Raising a lower bound one operator at a time: 7 electrons in 7 orbitals of the cyclopropyl radical with its C1–C3 bond stretched to 1.70 Å

The cyclopropyl radical (C₃H₅, SMILES C1C[CH]1, with its heavy atoms numbered from the left), with its C1–C3 bond stretched from 1.46 to 1.70 Å. Bond lengths in Å: C2–C3 1.46; C3–H8 1.07. We keep 7 electrons in 7 localized ROHF/cc-pVDZ orbitals of the doublet, and freeze the other 16. Filled in the mean field: 1 = σ(C2–C3), 2 = σ(C3–H8), 3 = σ(C1–C3). Half filled: 4 = sp(C3). Empty: 5 = σ*(C1–C3), 6 = σ*(C3–H8), 7 = σ*(C2–C3).

Let a_p and b_p remove an up and a down electron from orbital p, and E_pq = a_p†a_q + b_p†b_q. Then H = Σ h_pq E_pq + ½ Σ (pq|rs) (E_pq E_rs − δ_qr E_ps) is defined by these rounded integrals, with h_pq = h_qp and (pq|rs) = (qp|rs) = (rs|pq). Any others are set to zero. That can drop small repulsion integrals. With that and the rounding, this H is only a model of the active space. Energies are in millihartree.
h11 = −3408, h22 = −3369, h33 = −3006, h44 = −2955, h55 = −2531, h66 = −2435, h77 = −2468, h12 = −118, h13 = −210, h14 = −20, h15 = 68, h16 = 21, h17 = 382, h23 = −95, h24 = −13, h25 = 18, h26 = −418, h27 = 17, h34 = −63, h35 = 465, h36 = 13, h37 = 30, h45 = −76, h46 = 90, h47 = −56, h56 = −20, h57 = −39, h67 = −1
(11|11) = 692, (11|22) = 392, (11|33) = 401, (11|44) = 452, (11|55) = 421, (11|66) = 404, (11|77) = 624, (22|22) = 705, (22|33) = 374, (22|44) = 462, (22|55) = 399, (22|66) = 645, (22|77) = 408, (33|33) = 565, (33|44) = 412, (33|55) = 540, (33|66) = 375, (33|77) = 404, (44|44) = 571, (44|55) = 429, (44|66) = 455, (44|77) = 450, (55|55) = 563, (55|66) = 400, (55|77) = 426, (66|66) = 648, (66|77) = 415, (77|77) = 619
(13|13) = 19, (14|14) = 33, (15|15) = 18, (16|16) = 18, (17|17) = 144, (23|23) = 18, (24|24) = 45, (25|25) = 27, (26|26) = 146, (27|27) = 24, (34|34) = 27, (35|35) = 144, (36|36) = 16, (37|37) = 15, (45|45) = 29, (46|46) = 32, (47|47) = 29, (56|56) = 21, (57|57) = 19, (67|67) = 22
(11|12) = 15, (11|13) = 18, (11|15) = −33, (11|26) = 89, (11|27) = −38, (11|35) = −80, (11|36) = −22, (11|45) = 23, (11|46) = −40, (11|47) = −29, (11|56) = 27, (11|57) = 19, (22|13) = −15, (22|16) = 25, (22|17) = −99, (22|24) = −23, (22|26) = 23, (22|27) = 21, (22|35) = −114, (22|36) = 23, (22|37) = 16, (22|45) = 36, (22|46) = 28, (22|47) = 41, (33|13) = 32, (33|15) = −20, (33|16) = −18, (33|17) = −55, (33|23) = 25, (33|25) = −34, (33|26) = 75, (33|37) = −30, (33|45) = −25, (33|46) = −27, (33|57) = 21, (33|67) = 21, (44|14) = 37, (44|17) = −97, (44|24) = 44, (44|26) = 96, (44|34) = 38, (44|35) = −109, (44|56) = 23, (44|67) = 29, (55|13) = 27, (55|15) = −17, (55|17) = −69, (55|23) = 16, (55|25) = −25, (55|26) = 89, (55|37) = −25, (55|46) = −25, (55|57) = 20, (55|67) = 20, (66|16) = 19, (66|17) = −102, (66|24) = −26, (66|27) = 15, (66|35) = −114, (66|36) = 18, (66|45) = 29, (66|46) = 20, (66|47) = 30, (77|13) = 18, (77|15) = −28, (77|26) = 95, (77|27) = −27, (77|35) = −83, (77|36) = −15, (77|45) = 19, (77|46) = −33, (77|47) = −18, (77|56) = 21, (77|57) = 19
(12|17) = −16, (13|15) = −15, (14|17) = −24, (14|24) = 17, (14|47) = −17, (15|57) = −16, (16|67) = −17, (17|26) = −37, (17|35) = 53, (17|47) = −19, (23|25) = −20, (24|26) = 24, (24|27) = 15, (24|67) = 15, (25|56) = 19, (26|35) = −39, (26|46) = −27, (27|67) = 17, (34|35) = −27, (34|45) = −15, (35|45) = −19, (36|56) = −16

E₀ is the lowest energy of this finite-basis H for 7 electrons with total spin 1/2. ⟨H⟩ is linear in the moments γ_pq = ⟨E_pq⟩ and Γ(pq|rs) = ⟨E_pq E_rs⟩ − δ_qr γ_ps, the spin-free one- and two-electron reduced density matrices (RDMs). As H is real, we can take the state to be real, with γ_pq = γ_qp and Γ(pq|rs) = Γ(rs|pq) = Γ(qp|sr). Minimizing ⟨H⟩ over all values of the moments that meet a chosen set of necessary conditions is a semidefinite program, and gives a lower bound (the variational 2-RDM method, or bootstrap).

Our operators are the excitations E_pq, the triplet excitations M_pq = √6 b_p†a_q, the singlet pairs S_pq = b_q a_p + b_p a_q, the triplet pairs T_pq = √6 a_q a_p, the hole pairs S† and T†, and c_p = √2 a_p and c†. The square roots only clear fractions. Averaging a state over all directions of its spin leaves γ and Γ unchanged, so we always do so, for trial states too. Then γ and Γ determine the averages of our operators' products. Normal ordering gives
⟨E_pq†E_rs⟩ = δ_pr γ_qs + Γ(qp|rs)
⟨M_pq†M_rs⟩ = 3δ_pr γ_qs − Γ(qp|rs) − 2Γ(qs|rp)
⟨S_pq†S_rs⟩ = Γ(pr|qs) + Γ(ps|qr)
⟨T_pq†T_rs⟩ = Γ(pr|qs) − Γ(ps|qr)
For holes, add 2δ_pq w_rs + 2δ_rs w_pq − δ_ps w_rq − δ_rq w_ps to each Γ(pq|rs), where w = δ − γ.

The N-representability conditions that we impose are:
- Sum rules, two for the number of electrons and one for the total spin: Σ γ_pp = 7, Σ_r Γ(pq|rr) = 6γ_pq and Σ Γ(pq|qp) = −12.
- Box bounds: 0 ≤ γ_pp ≤ 2, 0 ≤ Γ(pp|qq) ≤ 4, and any other γ is within ±1 and Γ within ±2.
- ⟨A†A⟩ ≥ 0 for each single operator A above.
- The square O†O has ⟨O†O⟩ ≥ 0 for every real combination O of the operators in a chosen basis, so that their moment matrix ⟨A†B⟩ is positive semidefinite. It has a block for each type of operator, and the constant 1 counts as type E. Complete blocks give the P (S, T), Q (S†, T†) and G (E, M) conditions.

This H is small enough to diagonalize, so we do that first. To make a trial state, we take the main kets of the exact lowest state, and optimize and round their amplitudes. This trial state, which we don't normalize, gives an upper bound. In its kets, pq creates the singlet pair a_p†b_q† + a_q†b_p†, pp creates a_p†b_p†, and a lone p creates a_p†.
ψ = 100|11 22 33 4⟩ − 12|11 22 55 4⟩ − 10|11 22 44 3⟩ − 8|11 33 66 4⟩ − 8|22 33 77 4⟩ + 7|22 33 44 1⟩ + 6|11 25 33 4⟩ − 4|11 22 33 5⟩ + 4|11 22 33 7⟩ − 4|11 22 37 4⟩ − 4|11 22 44 5⟩ − 3|11 26 33 4⟩ − 3|16 22 33 4⟩ − 3|22 33 47 1⟩ + 2|11 22 33 6⟩ + 2|11 22 34 5⟩ − 2|11 22 55 3⟩ + 2|11 26 35 4⟩ + 2|11 27 33 4⟩ + 2|11 33 44 6⟩ − 2|11 33 66 2⟩ − 2|13 22 55 4⟩ − 2|17 22 35 4⟩ − |11 22 35 4⟩ − |11 33 77 4⟩ + |11 44 66 3⟩ + |11 55 66 4⟩ − |13 22 44 5⟩ − |13 22 77 4⟩ + |16 22 55 4⟩ + |17 26 33 4⟩ − |22 33 44 7⟩ − |22 33 55 4⟩ − |22 33 77 1⟩ + |22 55 77 4⟩ + |33 66 77 4⟩
Its energy is U ≈ −13490.127, and its correlation energy, counted from the determinant of its most occupied natural orbitals, is 51. The orbitals hold 1.98, 1.98, 1.95, 1.01, 0.04, 0.02 and 0.02 electrons. By the gap we mean U minus the lower bound, and by a gain or loss a rise or fall of the lower bound. We also solve with complete blocks beforehand, and use that bound and E₀ to judge our progress and decide when to stop.

We start from 163 operators, and add 6 by a quick search that, after each solve, takes the candidate with the highest estimated gain per operator. That gives this basis:
Complete blocks: c, c†
Block E: all but E14, E24, E41, E42, E43, E46, E47, E54, E64 and E74
Block M: all but M14, M34, M41, M42, M43, M45, M47, M54, M64 and M74
Block S: all but S24, S34, S45, S46 and S47
Block S†: all but S14†, S24†, S34†, S45†, S46† and S47†
Block T: all but T14, T24, T34, T45 and T47
Block T†: all but T14†, T24†, T34†, T45†, T46† and T47†
The bound is then −13935.

At each step we look for single operators or small groups that would rule out the current minimizer, and shortlist them, mainly by cheap estimates that use ψ. We try each candidate by solving again, and keep the one that raises the bound most per operator. Those that we show or work through are picked afterwards: the winner, and a sample that favours large gains and violations. Choices are made before rounding, and ties or very near ties are broken arbitrarily. Gains, losses and computed bounds follow from the rounded gaps, so a very small gain or loss shows as zero. Moments, matrix entries, weights and other diagnostics are each rounded from unrounded values, so they can disagree in the last digits, or show as zero when small. Numbers are computed in floating point unless they are called proved. Proved bounds are rounded outwards, and the windows between them come from the printed numbers, as do percentages. By the minimizer we mean the optimal moments, taken near their analytic centre if they aren't unique.

The dual solution is a certificate: it writes ⟨H⟩ as the bound plus nonnegative terms, such as weighted squares. A term's slack is its value in ψ, so the slacks add up to the gap and show where the bound, or ψ, falls short. In a tight certificate, an operator's square can therefore have a large weight only if the operator nearly annihilates ψ. A certificate's split into squares isn't unique, so squares that we quote in different places can come from different splits.

Step 1. The gap is 445. We try 25 candidates, and show 8.
Slack in each block or other part of the certificate, leaving out any that rounds to zero: box bounds 285, single operators 3, E 36, M 59, S 21, S† 6, T 1, c 13, c† 21.
Terms with most slack, taking at most one from each block: 48(2 − Γ(14|17)) has 95; 38(2 − Γ(17|74)) has 76; 36(2 − Γ(47|77)) has 72.
(a) The minimizer has Γ(17|74) = 2 (0.00 in ψ; coefficient −38 in ⟨H⟩, counting every term with this moment), γ44 = 1.18, γ77 = 0.05, Γ(11|44) = 2.26, Γ(14|41) = −1.15, Γ(14|77) = 0.17 and Γ(77|77) = 0.04. For O = M14 + M77,
⟨O†O⟩ = [3γ44 − 2Γ(11|44) − Γ(14|41)] + [3γ77 − 3Γ(77|77)] − 2[Γ(14|77) + 2Γ(17|74)] = 0.17 + 0.03 − 8.34 = −8.14, against 0.06 in ψ.
Adding M14 would constrain Γ(14|17), Γ(17|74) and Γ(11|47), whose box-bound terms have slack 95 + 76 + 19 = 190. It gains 203.
(b) The minimizer has Γ(24|72) = 2 (−0.03 in ψ; coefficient 30 in ⟨H⟩), Γ(22|47) = −1.08 (0.06 in ψ; coefficient 82 in ⟨H⟩), Γ(22|44) = 2.05, Γ(22|77) = 0.05, Γ(24|42) = −1.08 and Γ(27|72) = −0.03. For O = T27 + 0.6 T24,
⟨O†O⟩ = [Γ(22|77) − Γ(27|72)] + 0.36[Γ(22|44) − Γ(24|42)] + 1.2[Γ(22|47) − Γ(24|72)] = 0.08 + 1.13 − 3.70 = −2.49, against 1.2 in ψ.
Adding T24 would constrain Γ(24|72), whose box-bound term has slack 22. It gains 41.
Gains from other candidates: E41 → 106; E43 → 16; E47 → 195; M47 → 115; S47 → 166; S47† → 143.
We keep M14, which moves an electron from sp(C3) to σ(C2–C3) and flips its spin. To see why M14 and M44 go together, note that M14|22 33 44 1⟩ = M44|11 22 33 4⟩. These kets have amplitudes 7 and 100 in ψ, so they cancel in M14 − 0.07 M44. Its square averages to 0.030 in ψ, against 0.043 for M14 alone. The new certificate has M14 in the square of M14 + 0.18 M33 + 0.18 M55 + 0.15 M71 − 0.14 M44 + …, with weight 52, and its cross terms with M14 supply all of the coefficient −48 of Γ(14|17) in ⟨H⟩.

Step 2. The gap is 241.7. We try 24 candidates.
Terms with most slack: 36(2 − Γ(47|77)) has 72; the square of M24 − 0.48 M44 − 0.4 M17 + 0.35 M66 + … with weight 42 has 32.
The off-diagonal moments that lower the minimizer's energy most, relative to ψ, are Γ(47|77) = 2 (0.00 in ψ; coefficient −36 in ⟨H⟩), Γ(22|47) = −0.80 (0.06 in ψ; coefficient 82 in ⟨H⟩) and γ46 = −0.24 (0.02 in ψ; coefficient 180 in ⟨H⟩).
As a check, we then solve for each operator not yet in block E, with these gains: E14 → 10.2; E24 → 59.0; E41 → 17.0; E42 → 43.7; E43 → 16.4; E46 → 33.6; E47 → 118.0; E54 → 9.7; E64 → 29.4; E74 → 92.6.
And for each not yet in block M: M34 → 7.6; M41 → 14.6; M42 → 27.4; M43 → 15.6; M45 → 6.4; M47 → 113.8; M54 → 7.1; M64 → 17.7; M74 → 91.5.
And for each not yet in block S: S24 → 41.1; S34 → 4.6; S45 → 4.5; S46 → 28.3; S47 → 98.1.
And for each not yet in block S†: S14† → 5.5; S24† → 65.4; S34† → 3.6; S45† → 12.1; S46† → 18.8; S47† → 55.2.
And for each not yet in block T: T14 → 2.9; T24 → 26.7; T34 → 0.5; T45 → 1.4; T47 → 16.4.
And for each not yet in block T†: T14† → 4.1; T24† → 26.7; T34† → 4.7; T45† → 0.5; T46† → 6.7; T47† → 0.1.
The best of these is also the best of our candidates. We keep E47, which moves an electron from σ*(C2–C3) to sp(C3). Since E47 takes an electron from the nearly empty σ*(C2–C3), it nearly annihilates ψ, and its square averages to only 0.014 there. The new certificate has E47 in the square of E47 + 0.7 E67 + 0.38 E27 − 0.35 E77 + …, with weight 51, and its cross terms with E47 supply all of the coefficient −36 of Γ(47|77) in ⟨H⟩.

If a square averages to −v at the minimizer, forcing it up to zero should raise the bound by about kv²/2, where k is its stiffness. A new operator often gains more than that, since it allows other squares too. One extra solve gives the stiffness of every square: 1/k = gᵀ(∇²Φ)⁻¹g, where g is the gradient of that average with respect to the independent moments, and Φ = −μ Σ log det is the interior-point solver's barrier, summed over the blocks and scalar inequalities, at the central path's point with μ = gap/200. These estimates can be a poor guide, so we leave them out at steps where box bounds account for much of the gap.

Step 3. The gap is 123.7. We try 25 candidates, and show 11.
Terms with most slack: the square of M24 + 0.45 M66 − 0.44 M17 − 0.37 M44 + … with weight 42 has 26; the square of E34 − 0.97 E35 − 0.85 E33 + 2.63 + … with weight 49 has 20.
(a) The minimizer has Γ(34|35) = 0.52 (0.03 in ψ; coefficient −54 in ⟨H⟩), Γ(33|33) = 1.77, Γ(44|55) = 0.09 and Γ(45|54) = 0.05. For O = S45 − 0.3 S33,
⟨O†O⟩ = [Γ(44|55) + Γ(45|54)] + 0.18Γ(33|33) − 1.2Γ(34|35) = 0.140 + 0.319 − 0.624 = −0.165, against 0.33 in ψ.
Adding S45 would give the enlarged matrix the lowest eigenvalue −0.27, whose eigenvector's square has stiffness 93, which suggests a gain of 3.4. It gains 7.3.
(b) The minimizer has γ24 = 0.28 (0.00 in ψ; coefficient −26 in ⟨H⟩), Γ(24|44) = −0.18 (0.00 in ψ; coefficient 88 in ⟨H⟩), γ44 = 1.10 (1.01 in ψ), γ22 = 1.87, Γ(22|44) = 2.03, Γ(24|42) = −1.06 and Γ(44|44) = 0.21. For O = S24† + S44†,
⟨O†O⟩ = [2 − γ22 − γ44 + Γ(22|44) + Γ(24|42)] + [4 − 4γ44 + 2Γ(44|44)] + 2[2Γ(24|44) − 2γ24] = 0.00 + 0.02 − 1.84 = −1.82, against 0.01 in ψ.
Adding S24† would give eigenvalue −1.0 and stiffness 53, so we expect 27. It gains 33.0.
(c) The minimizer has Γ(24|33) = 0.80 (0.01 in ψ; coefficient 0 in ⟨H⟩), γ33 = 1.86 and Γ(33|44) = 2.04. For O = E24 + 0.7 E44 − 0.5 E33,
⟨O†O⟩ = [γ44 + Γ(24|42)] + 0.49[γ44 + Γ(44|44)] + 0.25[γ33 + Γ(33|33)] + 1.4Γ(24|44) − Γ(24|33) − 0.7Γ(33|44) = 0.04 + 0.64 + 0.91 − 0.25 − 0.80 − 1.43 = −0.89, against 0.11 in ψ.
Adding E24 would give eigenvalue −0.66 and stiffness 64, so we expect 14. It gains 30.0.
Gains from other candidates: M42 → 20.3; M43 → 20.0; M45 → 9.7; M47 → 7.1; S24 → 15.5; S46 → 19.7; S45† → 14.4; S46† → 13.6.
We keep S24†, which puts a singlet pair into σ(C3–H8) and sp(C3). Since S24† puts an electron into the nearly full σ(C3–H8), it nearly annihilates ψ, and its square averages to only 0.012 there. The new certificate has S24† in the square of S24† + 0.62 S26† + 0.23 S16† + 0.14 S44† + …, with weight 127, and its cross terms with S24† supply 72 of the coefficient 88 of Γ(24|44) in ⟨H⟩.

Step 4. The gap is 90.7. We try 25 candidates, and show 11.
Slack by part: single operators 2, E 34, M 34, S 8, S† 7, T 2, c† 4.
(a) The minimizer has Γ(14|33) = 0.45 (−0.13 in ψ; coefficient 0 in ⟨H⟩), γ33 = 1.87, γ44 = 1.11, Γ(14|41) = −1.05, Γ(14|44) = −0.15, Γ(33|33) = 1.78, Γ(33|44) = 2.04 and Γ(44|44) = 0.22. For O = E14 + 0.7 E44 − 0.5 E33,
⟨O†O⟩ = [γ44 + Γ(14|41)] + 0.49[γ44 + Γ(44|44)] + 0.25[γ33 + Γ(33|33)] + 1.4Γ(14|44) − Γ(14|33) − 0.7Γ(33|44) = 0.06 + 0.65 + 0.91 − 0.21 − 0.45 − 1.43 = −0.47, against 0.16 in ψ.
Adding E14 would give eigenvalue −0.47 and stiffness 57, so we expect 6.3. It gains 16.1.
(b) The minimizer has Γ(44|46) = −0.19 (0.00 in ψ; coefficient 0 in ⟨H⟩), Γ(44|66) = 0.05 and Γ(46|64) = −0.05. For O = S46 + 0.6 S44,
⟨O†O⟩ = [Γ(44|66) + Γ(46|64)] + 0.72Γ(44|44) + 2.4Γ(44|46) = 0.00 + 0.16 − 0.46 = −0.30, against 0.041 in ψ.
Adding S46 would give eigenvalue −0.33 and stiffness 54, so we expect 2.9. It gains 14.5.
Gains from other candidates: E43 → 15.4; E46 → 14.6; M42 → 13.1; M43 → 14.3; S47 → 8.1; S14† → 14.9; S45† → 13.8; S47† → 11.7; T34† → 5.0.
We keep E14, which moves an electron from sp(C3) to σ(C2–C3). The new certificate has E14 in the square of E14 − 0.35 E77 − 0.34 E17 + 1.63 + …, with weight 78, and its cross terms with E14 supply −52 of the coefficient −112 of γ47 in ⟨H⟩.

Step 5. The gap is 74.6. We try 26 candidates, and show 11.
Terms with most slack: the square of E34 − 0.85 E35 + 0.74 E45 + 2.08 + … with weight 55 has 17; the square of M24 − 0.26 M35 + 0.25 M66 − 0.24 M17 + … with weight 54 has 11; the square of S24† + 0.72 S26† − 0.66 S22† + 0.23 S16† + … with weight 90 has 5.
(a) The minimizer has Γ(44|46) = −0.19 (0.00 in ψ; coefficient 0 in ⟨H⟩), Γ(44|44) = 0.11, Γ(44|66) = 0.05 and Γ(46|64) = −0.05. For O = S46 + 0.8 S44,
⟨O†O⟩ = [Γ(44|66) + Γ(46|64)] + 1.28Γ(44|44) + 3.2Γ(44|46) = 0.00 + 0.14 − 0.61 = −0.47, against 0.062 in ψ.
Adding S46 would give eigenvalue −0.36 and stiffness 38, so we expect 2.5. It gains 13.8.
(b) The minimizer has Γ(34|35) = 0.41 (0.03 in ψ; coefficient −54 in ⟨H⟩). For A = M35, B = M43 and C = M53,
⟨A†A⟩ = 3γ55 − 2Γ(33|55) − Γ(35|53) = 0.21
⟨A†B⟩ = −3Γ(34|35) = −1.23, ⟨B†B⟩ = 3γ33 − 2Γ(33|44) − Γ(34|43) = 2.59
⟨A†C⟩ = −3Γ(35|35) = 0.86, ⟨B†C⟩ = −2Γ(33|45) − Γ(34|53) = 0.54, ⟨C†C⟩ = 3γ33 − 2Γ(33|55) − Γ(35|53) = 5.61
So O = A + 0.4B − 0.2C has ⟨O†O⟩ = −0.57, against 0.42 in ψ.
Adding M43 would give eigenvalue −0.65 and stiffness 25, so we expect 5.3. It gains 10.2.
Gains from other candidates: E24 → 8.3; E41 → 5.0; E43 → 12.0; E46 → 13.4; M42 → 9.8; M54 → 6.6; S24 → 3.3; S45† → 13.3; S46† → 9.0.
We keep S46, which takes a singlet pair from sp(C3) and σ*(C3–H8). The new certificate has S46 in the square of S46 + 0.68 S66 − 0.45 S26 + 0.1 S22 + …, with weight 110, and its cross terms with S46 supply 43 of the coefficient 48 of Γ(24|26) in ⟨H⟩.

Step 6. The gap is 60.8. We try 27 candidates, and show 9.
Slack by part: E 33, M 16, S 7, S† 5.
(a) The minimizer has Γ(22|22) = 1.91 (1.96 in ψ) and Γ(24|26) = −0.09 (−0.02 in ψ; coefficient 48 in ⟨H⟩). For A = S22†, B = S36†, C = S46† and D = S66†,
⟨A†A⟩ = 4 − 4γ22 + 2Γ(22|22) = 0.052
⟨A†B⟩ = 2Γ(23|26) = −0.001, ⟨B†B⟩ = 2 − γ33 − γ66 + Γ(33|66) + Γ(36|63) = 0.07
⟨A†C⟩ = 2Γ(24|26) = −0.178, ⟨B†C⟩ = −γ34 + Γ(34|66) + Γ(36|64) = −0.21, ⟨C†C⟩ = 2 − γ44 − γ66 + Γ(44|66) + Γ(46|64) = 0.93
⟨A†D⟩ = 2Γ(26|26) = −0.43, ⟨B†D⟩ = −2γ36 + 2Γ(36|66) = 0.01, ⟨C†D⟩ = −2γ46 + 2Γ(46|66) = −0.03, ⟨D†D⟩ = 4 − 4γ66 + 2Γ(66|66) = 3.89
So O = A + 0.5B + 0.3C + 0.1D has ⟨O†O⟩ = −0.066, against 0.058 in ψ.
Adding S46† would give eigenvalue −0.078 and stiffness 360, so we expect 1.1. It gains 2.7.
(b) The minimizer has Γ(34|35) = 0.37 (0.03 in ψ; coefficient −54 in ⟨H⟩), γ33 = 1.90, γ44 = 1.05, γ55 = 0.08, Γ(33|33) = 1.87, Γ(44|55) = 0.07 and Γ(45|54) = 0.01. For O = S33† − 0.6 S45†,
⟨O†O⟩ = [4 − 4γ33 + 2Γ(33|33)] + 0.36[2 − γ44 − γ55 + Γ(44|55) + Γ(45|54)] − 2.4Γ(34|35) = 0.14 + 0.34 − 0.89 = −0.41, against 0.33 in ψ.
Adding S45† would give eigenvalue −0.55 and stiffness 47, so we expect 7.1. It gains 12.5.
(c) The minimizer has Γ(33|44) = 1.98, Γ(33|55) = 0.04, Γ(34|43) = −0.91 and Γ(35|53) = −0.02. For O = M35 + 0.4 M43,
⟨O†O⟩ = [3γ55 − 2Γ(33|55) − Γ(35|53)] + 0.16[3γ33 − 2Γ(33|44) − Γ(34|43)] − 2.4Γ(34|35) = 0.18 + 0.42 − 0.89 = −0.29, against 0.48 in ψ.
Adding M43 would give eigenvalue −0.55 and stiffness 29, so we expect 4.4. It gains 9.6.
Gains from other candidates: E43 → 10.9; E74 → 2.1; M47 → 3.3; S34 → 7.6; S45 → 1.0; S14† → 2.6.
We keep S45†, which puts a singlet pair into sp(C3) and σ*(C1–C3). The new certificate has S45† in the square of S35† − 0.87 S33† − 0.61 S44† + 0.41 S45† + …, with weight 27, and its cross terms with S45† supply −39 of the coefficient −54 of Γ(34|35) in ⟨H⟩.

Step 7. The gap is 48.3. We try 26 candidates, and show 10.
(a) The minimizer has Γ(24|27) = −0.23 (0.00 in ψ; coefficient 30 in ⟨H⟩) and Γ(14|17) = 0.18 (0.01 in ψ; coefficient −48 in ⟨H⟩). For A = S22†, B = S11† and C = S47†,
⟨A†A⟩ = 4 − 4γ22 + 2Γ(22|22) = 0.05
⟨A†B⟩ = 2Γ(12|12) = 0.02, ⟨B†B⟩ = 4 − 4γ11 + 2Γ(11|11) = 0.05
⟨A†C⟩ = 2Γ(24|27) = −0.46, ⟨B†C⟩ = 2Γ(14|17) = 0.37, ⟨C†C⟩ = 2 − γ44 − γ77 + Γ(44|77) + Γ(47|74) = 0.95
So O = A − 0.8B + 0.6C has ⟨O†O⟩ = −0.52, against 0.37 in ψ.
Adding S47† would give eigenvalue −0.31 and stiffness 100, so we expect 4.8. It gains 7.3.
(b) The minimizer has Γ(35|45) = 0.37 (0.01 in ψ; coefficient −38 in ⟨H⟩), γ33 = 1.91, γ34 = 0.13, γ44 = 1.05, γ55 = 0.073, Γ(35|35) = −0.26, Γ(35|53) = −0.013, Γ(35|54) = −0.05 and Γ(45|54) = 0.03. For O = E35 − 0.3 E54 + 0.1 E53,
⟨O†O⟩ = [γ55 + Γ(35|53)] + 0.09[γ44 + Γ(45|54)] + 0.01[γ33 + Γ(35|53)] − 0.6Γ(35|45) + 0.2Γ(35|35) − 0.06[γ34 + Γ(35|54)] = 0.060 + 0.097 + 0.019 − 0.222 − 0.052 − 0.005 = −0.103, against 0.091 in ψ.
Adding E54 would give eigenvalue −0.16 and stiffness 280, so we expect 3.6. It gains 8.1.
Gains from other candidates: E41 → 3.8; M42 → 4.9; M54 → 6.4; S34 → 5.9; S34† → 7.0; T14 → 0.5; T45 → 1.6; T14† and T24† → 1.1.
We keep E54, which moves an electron from sp(C3) to σ*(C1–C3).

Step 8. The gap is 40.2. We try 25 candidates, and show 8.
Slack by part: E 16.2, M 13.6, S 4.6, S† 4.8, T 0.8, T† 0.2.
Off the diagonal, the energy is lowered most by γ34 = 0.17 (0.09 in ψ; coefficient −126 in ⟨H⟩), Γ(14|17) = 0.19 (0.01 in ψ; coefficient −48 in ⟨H⟩) and γ13 = 0.034 (0.015 in ψ; coefficient −420 in ⟨H⟩).
add | lowest eigenvector of the enlarged matrix | eigenvalue −v | eigenvector's square in ψ | k | kv²/2 | gain
E41 | 0.7 E17 + 0.4 E47 − 0.3 E41 − 0.3 E35 + … | −0.078 | 0.057 | 630 | 1.9 | 4.6
E42 | 0.7 E27 + 0.4 E17 + 0.3 E42 + 0.3 E26 + … | −0.095 | 0.074 | 270 | 1.2 | 4.6
M42 | 0.8 M27 + 0.3 M26 − 0.3 M32 − 0.3 M42 + … | −0.21 | 0.17 | 110 | 2.4 | 4.8
M45 | 0.6 M45 − 0.4 M27 − 0.4 M55 + 0.3 M23 + … | −0.11 | 0.043 | 70 | 0.4 | 1.4
M54 | 0.6 M24 + 0.5 M35 − 0.4 M37 + 0.1 M54 + … | −0.051 | 0.064 | 310 | 0.4 | 1.2
S47 | 0.8 S47 + 0.3 S66 + 0.2 S46 + 0.2 S77 + … | −0.12 | 0.085 | 230 | 1.7 | 2.9
S46† | 0.7 S22† + 0.3 S36† − 0.3 S24† + 0.3 S46† + … | −0.062 | 0.040 | 390 | 0.7 | 2.2
S47† | 0.6 S22† − 0.5 S11† + 0.4 S47† + 0.2 S37† + … | −0.29 | 0.16 | 100 | 4.2 | 6.4
We keep S47†, which puts a singlet pair into sp(C3) and σ*(C2–C3).

Step 9. The gap is 33.8. We try 29 candidates, and show 12.
Terms with most slack: the square of E35 + 0.66 E17 − 0.55 E26 + 0.34 E33 + … with weight 136 has 4.1; the square of M17 + 0.51 M35 − 0.37 M11 − 0.27 M12 + … with weight 47 has 3.6; the square of S26† − 0.95 S22† + 0.86 S24† + 0.21 S16† + … with weight 65 has 2.2.
(a) The minimizer has Γ(14|47) = 0.13 (0.03 in ψ; coefficient −34 in ⟨H⟩) and Γ(14|35) = −0.07 (−0.01 in ψ; coefficient 0 in ⟨H⟩). For A = E47, B = E17, C = E35 and D = E41,
⟨A†A⟩ = γ77 + Γ(47|74) = 0.017
⟨A†B⟩ = Γ(17|74) = −0.002, ⟨B†B⟩ = γ77 + Γ(17|71) = 0.033
⟨A†C⟩ = Γ(35|74) = 0.004, ⟨B†C⟩ = Γ(17|53) = 0.032, ⟨C†C⟩ = γ55 + Γ(35|53) = 0.062
⟨A†D⟩ = γ17 + Γ(14|47) = 0.152, ⟨B†D⟩ = Γ(14|17) = 0.06, ⟨C†D⟩ = Γ(14|35) = −0.07, ⟨D†D⟩ = γ11 + Γ(14|41) = 0.93
So O = A + 0.6B − 0.5C − 0.2D has ⟨O†O⟩ = −0.033, against 0.037 in ψ.
Adding E41 would give eigenvalue −0.052 and stiffness 620, so we expect 0.8. It gains 2.3.
(b) The minimizer has Γ(45|55) = −0.037 (−0.005 in ψ; coefficient 0 in ⟨H⟩) and Γ(55|55) = 0.046 (0.030 in ψ). For A = M55, B = M45 and C = M52,
⟨A†A⟩ = 3γ55 − 3Γ(55|55) = 0.067
⟨A†B⟩ = −3Γ(45|55) = 0.112, ⟨B†B⟩ = 3γ55 − 2Γ(44|55) − Γ(45|54) = 0.11
⟨A†C⟩ = 3γ25 − 3Γ(25|55) = 0.41, ⟨B†C⟩ = −3Γ(25|45) = 0.03, ⟨C†C⟩ = 3γ22 − 2Γ(22|55) − Γ(25|52) = 5.70
So O = A − 0.7B − 0.1C has ⟨O†O⟩ = −0.057, against 0.047 in ψ.
Adding M45 would give eigenvalue −0.091 and stiffness 89, so we expect 0.4. It gains 0.9.
Gains from other candidates: S46† → 2.8; E24 → 2.8; E42 → 2.3; M41 → 1.7; M42 → 1.8; S34 and S45 → 2.0; S47 → 1.1; S14† → 2.7; S34† → 2.6; T14†, T24† and T47† → 1.0.
We keep S46†, which puts a singlet pair into sp(C3) and σ*(C3–H8).

Step 10. The gap is 31.0. We try 26 candidates, and show 10.
(a) The minimizer has γ24 = −0.04 (0.00 in ψ; coefficient −26 in ⟨H⟩) and Γ(22|33) = 3.76 (3.85 in ψ). For A = T23†, B = T13†, C = T34† and D = T26†,
⟨A†A⟩ = 6 − 3γ22 − 3γ33 + Γ(22|33) − Γ(23|32) = 0.027
⟨A†B⟩ = −3γ12 + Γ(12|33) − Γ(13|32) = −0.007, ⟨B†B⟩ = 6 − 3γ11 − 3γ33 + Γ(11|33) − Γ(13|31) = 0.022
⟨A†C⟩ = 3γ24 + Γ(23|34) − Γ(24|33) = −0.036, ⟨B†C⟩ = 3γ14 + Γ(13|34) − Γ(14|33) = −0.027, ⟨C†C⟩ = 6 − 3γ33 − 3γ44 + Γ(33|44) − Γ(34|43) = 0.077
⟨A†D⟩ = −3γ36 + Γ(22|36) − Γ(23|62) = 0.008, ⟨B†D⟩ = Γ(12|36) − Γ(16|32) = 0.000, ⟨C†D⟩ = Γ(23|64) − Γ(24|63) = 0.019, ⟨D†D⟩ = 6 − 3γ22 − 3γ66 + Γ(22|66) − Γ(26|62) = 0.04
So O = A + 0.9B + 0.8C − 0.4D has ⟨O†O⟩ = −0.027, against 0.038 in ψ.
Adding T34† would give eigenvalue −0.026 and stiffness 210, so we expect 0.1. It gains 0.2.
(b) The minimizer has Γ(34|53) = 0.068 (0.034 in ψ; coefficient −54 in ⟨H⟩) and γ45 = −0.073 (−0.041 in ψ; coefficient −152 in ⟨H⟩). For A = S34†, B = S35† and C = S45†,
⟨A†A⟩ = 2 − γ33 − γ44 + Γ(33|44) + Γ(34|43) = 0.03
⟨A†B⟩ = −γ45 + Γ(33|45) + Γ(34|53) = 0.044, ⟨B†B⟩ = 2 − γ33 − γ55 + Γ(33|55) + Γ(35|53) = 0.04
⟨A†C⟩ = −γ35 + Γ(34|45) + Γ(35|44) = 0.11, ⟨B†C⟩ = −γ34 + Γ(34|55) + Γ(35|54) = −0.16, ⟨C†C⟩ = 2 − γ44 − γ55 + Γ(44|55) + Γ(45|54) = 0.91
So O = A − B − 0.3C has ⟨O†O⟩ = −0.10, against 0.041 in ψ.
Adding S34† would give eigenvalue −0.081 and stiffness 320, so we expect 1.0. It gains 2.8.
Gains from other candidates: E24 → 2.4; E43 → 2.5; M41 → 1.3; M42 → 0.4; S34 → 0.6; S34 and S45 → 2.0; S14† → 2.8; T14 → 0.3.
We keep S34†, which puts a singlet pair into σ(C1–C3) and sp(C3). The new certificate has S34† in the square of S34† − 0.8 S35† + 0.72 S44† + 0.31 S33† + …, with weight 25, and its cross terms with S34† supply −105 of the coefficient −126 of γ34 in ⟨H⟩.

Step 11. The gap is 28.17. We try 26 candidates, and show 10.
Off the diagonal, the energy is lowered most by γ34 = 0.17 (0.09 in ψ; coefficient −126 in ⟨H⟩), Γ(17|35) = −0.13 (−0.08 in ψ; coefficient 106 in ⟨H⟩), γ13 = 0.028 (0.015 in ψ; coefficient −420 in ⟨H⟩) and Γ(35|35) = −0.257 (−0.228 in ψ; coefficient 144 in ⟨H⟩).
add | eigenvector | −v | in ψ | k | kv²/2 | gain
E24 | 0.7 E24 + 0.6 E14 − 0.1 E17 + 0.1 E76 + … | −0.082 | 0.018 | 360 | 1.2 | 2.38
E41 | 0.7 E47 − 0.3 E31 + 0.3 E17 − 0.2 E41 + … | −0.041 | 0.033 | 730 | 0.61 | 1.73
M34 | 0.6 M34 + 0.3 M17 + 0.3 M14 − 0.2 M13 + … | −0.046 | 0.049 | 140 | 0.15 | 0.46
M42 | 0.6 M22 − 0.3 M76 + 0.3 M56 − 0.1 M42 + … | −0.012 | 0.031 | 830 | 0.06 | 0.26
M43 | 0.8 M33 − 0.3 M16 − 0.2 M25 + 0.2 M43 + … | −0.054 | 0.041 | 230 | 0.34 | 0.99
M74 | 0.5 M77 − 0.4 M17 − 0.4 M26 − 0.1 M74 + … | −0.029 | 0.029 | 520 | 0.22 | 0.82
S34 | 0.6 S55 + 0.6 S44 − 0.3 S34 − 0.2 S57 + … | −0.076 | 0.038 | 160 | 0.46 | 0.91
S45 | 0.8 S45 + 0.4 S46 − 0.3 S35 + 0.2 S57 + … | −0.029 | 0.017 | 250 | 0.11 | 0.23
S14† | 0.7 S14† + 0.5 S24† + 0.3 S44† − 0.2 S22† + … | −0.10 | 0.016 | 420 | 2.1 | 2.85
T14†, T24† | 0.7 T14† − 0.6 T24† + 0.2 T27† − 0.2 T26† + … | −0.068 | 0.029 | 210 | 0.49 | 0.76
We keep S14†, which puts a singlet pair into σ(C2–C3) and sp(C3). The new certificate has S14† in the square of S14† − 0.7 S17† + 0.47 S24† + 0.3 S44† + …, with weight 40, and its cross terms with S14† supply −57 of the coefficient −58 of Γ(11|47) in ⟨H⟩.

Step 12. The gap is 25.32. We try 25 candidates.
Terms with most slack: the square of E35 + 0.71 E17 − 0.59 E26 − 0.65 + … with weight 171 has 3.0; the square of S22† − 0.86 S35† − 0.85 S24† + 0.84 S33† + … with weight 28 has 1.8.
As a check, we then solve for each operator not yet in block E, with these gains: E24 → 0.57; E41 → 1.16; E42 → 0.48; E43 → 1.50; E46 → 0.67; E64 → 1.37; E74 → 1.25.
And for each not yet in block M: M34 → 0.17; M41 → 0.86; M42 → 0.39; M43 → 1.01; M45 → 0.28; M47 → 0.64; M54 → 0.50; M64 → 0.87; M74 → 0.74.
And for each not yet in block S: S24 → 1.01; S34 → 0.80; S45 → 0.18; S47 → 0.89.
And for each not yet in block T: T14 → 0.37; T24 → 0.01; T34 → 0.16; T45 → 0.01; T47 → 0.12.
And for each not yet in block T†: T14† → 0.04; T24† → 0.04; T34† → 0.04; T45† → 0.49; T46† → 0.10; T47† → 0.08.
The best of these is also the best of our candidates. We keep E43, which moves an electron from σ(C1–C3) to sp(C3).

Step 13. The gap is 23.82. We try 29 candidates, and show 10.
add | eigenvector | −v | in ψ | k | kv²/2 | gain
E64 | 0.5 E27 + 0.5 E26 + 0.4 E35 − 0.2 E64 + … | −0.030 | 0.025 | 400 | 0.18 | 1.40
E74 | 0.6 E14 + 0.4 E16 + 0.3 E25 − 0.2 E74 + … | −0.022 | 0.019 | 1100 | 0.27 | 1.12
M42 | 0.5 M24 − 0.5 M22 − 0.3 M27 + 0.09 M42 + … | −0.013 | 0.027 | 1200 | 0.10 | 0.42
M43 | 0.6 M33 + 0.3 M35 + 0.3 M55 + 0.1 M43 + … | −0.024 | 0.023 | 430 | 0.12 | 0.32
M47 | 0.6 M47 − 0.4 M27 + 0.3 M46 − 0.3 M77 + … | −0.042 | 0.024 | 260 | 0.23 | 0.77
M64 | 0.8 M26 − 0.4 M24 − 0.2 M67 + 0.1 M64 + … | −0.031 | 0.028 | 930 | 0.45 | 0.87
S24 | 0.8 S66 − 0.4 S46 + 0.2 S56 − 0.2 S24 + … | −0.041 | 0.034 | 580 | 0.49 | 1.08
S34 | 0.6 S55 + 0.6 S44 + 0.3 S56 − 0.3 S34 + … | −0.049 | 0.023 | 200 | 0.24 | 0.53
S47 | 0.8 S47 + 0.3 S77 + 0.3 S55 − 0.2 S46 + … | −0.040 | 0.019 | 430 | 0.34 | 0.76
T14†, T46† | 0.6 T13† − 0.4 T16† − 0.4 T26† + 0.3 T14† + … | −0.0082 | 0.015 | 540 | 0.02 | 0.10
We keep E64, which moves an electron from sp(C3) to σ*(C3–H8).

Step 14. The gap is 22.42. We try 28 candidates, and show 9.
Slack by part: E 8.6, M 5.3, S 2.5, S† 5.2, T 0.4, T† 0.4.
(a) The minimizer has Γ(11|47) = 0.10 (0.06 in ψ; coefficient −58 in ⟨H⟩) and Γ(17|71) = −0.0012 (−0.0047 in ψ; coefficient 144 in ⟨H⟩). For A = T17, B = T14, C = T13 and D = T12,
⟨A†A⟩ = Γ(11|77) − Γ(17|71) = 0.0151
⟨A†B⟩ = Γ(11|47) − Γ(14|71) = 0.152, ⟨B†B⟩ = Γ(11|44) − Γ(14|41) = 3.02
⟨A†C⟩ = Γ(11|37) − Γ(13|71) = −0.233, ⟨B†C⟩ = Γ(11|34) − Γ(13|41) = 0.43, ⟨C†C⟩ = Γ(11|33) − Γ(13|31) = 5.68
⟨A†D⟩ = Γ(11|27) − Γ(12|71) = 0.13, ⟨B†D⟩ = Γ(11|24) − Γ(12|41) = −0.12, ⟨C†D⟩ = Γ(11|23) − Γ(12|31) = 0.02, ⟨D†D⟩ = Γ(11|22) − Γ(12|21) = 5.80
So O = A − 0.06B + 0.05C − 0.02D has ⟨O†O⟩ = −0.0072, against 0.0073 in ψ.
Adding T14 would give eigenvalue −0.0083 and stiffness 3700, so we expect 0.13. It gains 0.31.
(b) The minimizer has Γ(14|47) = 0.10 (0.03 in ψ; coefficient −34 in ⟨H⟩) and Γ(47|74) = −0.016 (−0.008 in ψ; coefficient 29 in ⟨H⟩). For A = E47, B = E27 and C = E41,
⟨A†A⟩ = γ77 + Γ(47|74) = 0.015
⟨A†B⟩ = Γ(27|74) = 0.0045, ⟨B†B⟩ = γ77 + Γ(27|72) = 0.006
⟨A†C⟩ = γ17 + Γ(14|47) = 0.129, ⟨B†C⟩ = Γ(14|27) = −0.020, ⟨C†C⟩ = γ11 + Γ(14|41) = 0.96
So O = A − 0.6B − 0.15C has ⟨O†O⟩ = −0.0089, against 0.018 in ψ.
Adding E41 would give eigenvalue −0.026 and stiffness 1100, so we expect 0.37. It gains 1.08.
Gains from other candidates: M47 → 0.71; M74 → 0.63; S34 → 0.56; S47 → 0.77; T24†, T34† and T45† → 0.31; T24† and T45† → 0.22; T46† → 0.05.
We keep E41, which moves an electron from σ(C2–C3) to sp(C3).

Step 15. The gap is 21.34. We try 27 candidates, and show 9.
add | eigenvector | −v | in ψ | k | kv²/2 | gain
E24 | 0.7 E24 + 0.3 E76 − 0.2 E25 + 0.2 E14 + … | −0.029 | 0.014 | 590 | 0.25 | 0.68
E74 | 0.6 E14 + 0.3 E25 + 0.3 E17 − 0.1 E74 + … | −0.016 | 0.015 | 2500 | 0.32 | 1.86
M34 | 0.5 M34 + 0.4 M14 − 0.4 M17 − 0.3 M13 + … | −0.017 | 0.027 | 440 | 0.06 | 0.17
M43 | 0.7 M33 + 0.3 M55 + 0.3 M35 + 0.1 M43 + … | −0.022 | 0.024 | 530 | 0.13 | 0.31
M47 | 0.6 M47 − 0.4 M27 − 0.4 M35 + 0.3 M46 + … | −0.039 | 0.022 | 270 | 0.21 | 0.74
S34 | 0.8 S55 + 0.5 S44 − 0.2 S34 − 0.1 S25 + … | −0.039 | 0.022 | 280 | 0.21 | 0.47
T14 | T17 − 0.09 T37 + 0.09 T16 − 0.07 T14 + … | −0.010 | 0.0078 | 3300 | 0.17 | 0.27
T14† | 0.8 T17† + 0.3 T37† − 0.2 T14† + 0.2 T15† + … | −0.0021 | 0.0086 | 4200 | 0.01 | 0.04
T34†, T45† | 0.7 T35† + 0.4 T13† − 0.4 T34† − 0.3 T23† + … | −0.012 | 0.013 | 600 | 0.04 | 0.20
We keep E74, which moves an electron from sp(C3) to σ*(C2–C3).

Step 16. The gap is 19.48. We try 27 candidates, and show 8.
Off the diagonal, the energy is lowered most by γ34 = 0.15 (0.09 in ψ; coefficient −126 in ⟨H⟩), γ13 = 0.026 (0.015 in ψ; coefficient −420 in ⟨H⟩) and Γ(24|44) = −0.05 (0.00 in ψ; coefficient 88 in ⟨H⟩).
add | eigenvector | −v | in ψ | k | kv²/2 | gain
E24 | 0.7 E24 + 0.4 E76 − 0.2 E25 + 0.2 E14 + … | −0.028 | 0.014 | 640 | 0.25 | 0.66
E46 | 0.7 E46 − 0.4 E47 − 0.4 E27 + 0.2 E37 + … | −0.037 | 0.0091 | 230 | 0.16 | 0.74
M41 | 0.5 M17 − 0.5 M11 − 0.4 M77 + 0.08 M41 + … | −0.0070 | 0.015 | 1600 | 0.04 | 0.20
M74 | 0.6 M77 − 0.3 M14 − 0.3 M17 − 0.06 M74 + … | −0.0094 | 0.019 | 1500 | 0.07 | 0.21
S34 | 0.8 S55 + 0.5 S44 − 0.2 S34 − 0.2 S25 + … | −0.041 | 0.023 | 290 | 0.24 | 0.49
T47 | 0.7 T26 + 0.6 T47 + 0.3 T46 − 0.2 T36 + … | −0.040 | 0.017 | 190 | 0.15 | 0.27
T24†, T45† | 0.6 T26† − 0.5 T35† + 0.5 T24† + 0.3 T23† + … | −0.014 | 0.018 | 570 | 0.06 | 0.26
T34† | 0.8 T13† − 0.3 T34† + 0.2 T35† + 0.2 T36† + … | −0.0080 | 0.011 | 620 | 0.02 | 0.06
We keep E46, which moves an electron from σ*(C3–H8) to sp(C3). The new certificate has E46 in the square of E26 − 0.58 E46 + 0.39 E11 − 0.45 + …, with weight 55, and its cross terms with E46 supply −25 of the coefficient −80 of Γ(11|46) in ⟨H⟩.

With 16 operators added, the bound is −13508.87 and the gap is 18.74. We stop here to keep the program small.

To judge what completing one block would gain, we can add up kv²/2 over the negative eigenvectors that it would have at the last minimizer:
block | lowest eigenvalue | Σ kv²/2 | gain
E | −0.026 | 0.37 | 1.23
M | −0.038 | 0.63 | 2.79
S | −0.050 | 0.78 | 1.65
T | −0.012 | 0.11 | 0.26
T† | −0.017 | 0.21 | 0.53
Completing every block, which gives all of P, Q and G, would leave a gap of 13.99. Adding the T1 and T2 conditions as well, ⟨O†O + OO†⟩ ≥ 0 for every cubic O, would leave 4.75.

To see which of the first 15 choices still matter, we take each out of the final basis in turn:
operators | gain when added | loss if removed now
M14 | 203 | 0.10
E47 | 118.0 | 3.20
S24† | 33.0 | 13.7
E14 | 16.1 | 0.77
S46 | 13.8 | 0.78
S45† | 12.5 | 1.90
E54 | 8.1 | 4.34
S47† | 6.4 | 3.62
S46† | 2.8 | 3.24
S34† | 2.8 | 1.68
S14† | 2.85 | 2.23
E43 | 1.50 | 1.51
E64 | 1.40 | 1.32
E41 | 1.08 | 2.08
E74 | 1.86 | 1.84

A cheaper search takes the candidate with the highest score per operator at each step, without trying the others. Let −v be the lowest eigenvalue that the candidate's block would have at the minimizer, and s the average in ψ of that eigenvector's square. To offset the factors √6, we divide the violations in blocks M, T and T† by 3 before comparing them. From the same start, each score picks up to 13 operators, and stops sooner if it finds no candidate that fits. These are its picks, and the gap after each:
By the violation v: S47 → 278.6; E14 → 141.3; E24 → 83.1; S45† → 72.6; E47 → 63.1; S34 → 58.2; S46† → 49.6; S46 → 43.0; S47† → 36.8; S34† → 29.56; S24 → 27.34; S24† → 23.75; E46 → 22.87.
By the relative violation v/(v + s): E47 → 250.4; S14† → 205.0; S24† → 169.8; E46 → 154.3; T34† → 152.6; S47† → 55.1; M47 → 51.6; S45† → 42.3; S45 → 41.2; E14 → 39.9; E24 → 36.6; S47 → 35.1; S34 → 29.61.
By their product v²/(v + s): S47 → 278.6; E14 → 141.3; E24 → 83.1; S45† → 72.6; E47 → 63.1; S34 → 58.2; S46† → 49.6; S46 → 43.0; S47† → 36.8; S34† → 29.56; S24† → 25.03; S14† → 24.20; S24 → 22.89.
The search above left 22.42 after 13 operators.

The sum-of-squares certificate for the conditions that we chose, rounded to rational numbers and verified in exact arithmetic, proves E₀ ≥ −13508.87. These are some of its main squares:
weight | operator | slack
384 | E17 + 0.46 E77 + 0.44 E11 − 1.04 + … | 1.5
290 | E26 − 0.15 E35 − 0.11 E46 + 0.09 E62 + … | 0.8
240 | E35 + 0.14 E53 − 0.1 E45 + 0.1 E33 + … | 1.6
130 | E33 + 0.97 E55 + 0.34 E13 − 1.8 + … | 0.7
123 | E77 + 0.99 E11 + 0.26 E31 − 1.84 + … | 0.5
121 | S22† − 0.33 S26† − 0.23 S24† + 0.13 S25† + … | 1.2
Note that E26|11 33 66 4⟩ = E62|11 22 33 4⟩. These kets have amplitudes −8 and 100 in ψ, so they cancel in E26 + 0.08 E62. Its square averages to 0.0082 in ψ, against 0.020 for E26 alone.

With the trial state, we have proved −13508.87 ≤ E₀ ≤ −13490.12, a window of 18.75, or 37% of ψ's correlation energy. Our earlier diagonalization gave E₀ ≈ −13493.63, so the lower bound is off by 15.24 and the upper by 3.51.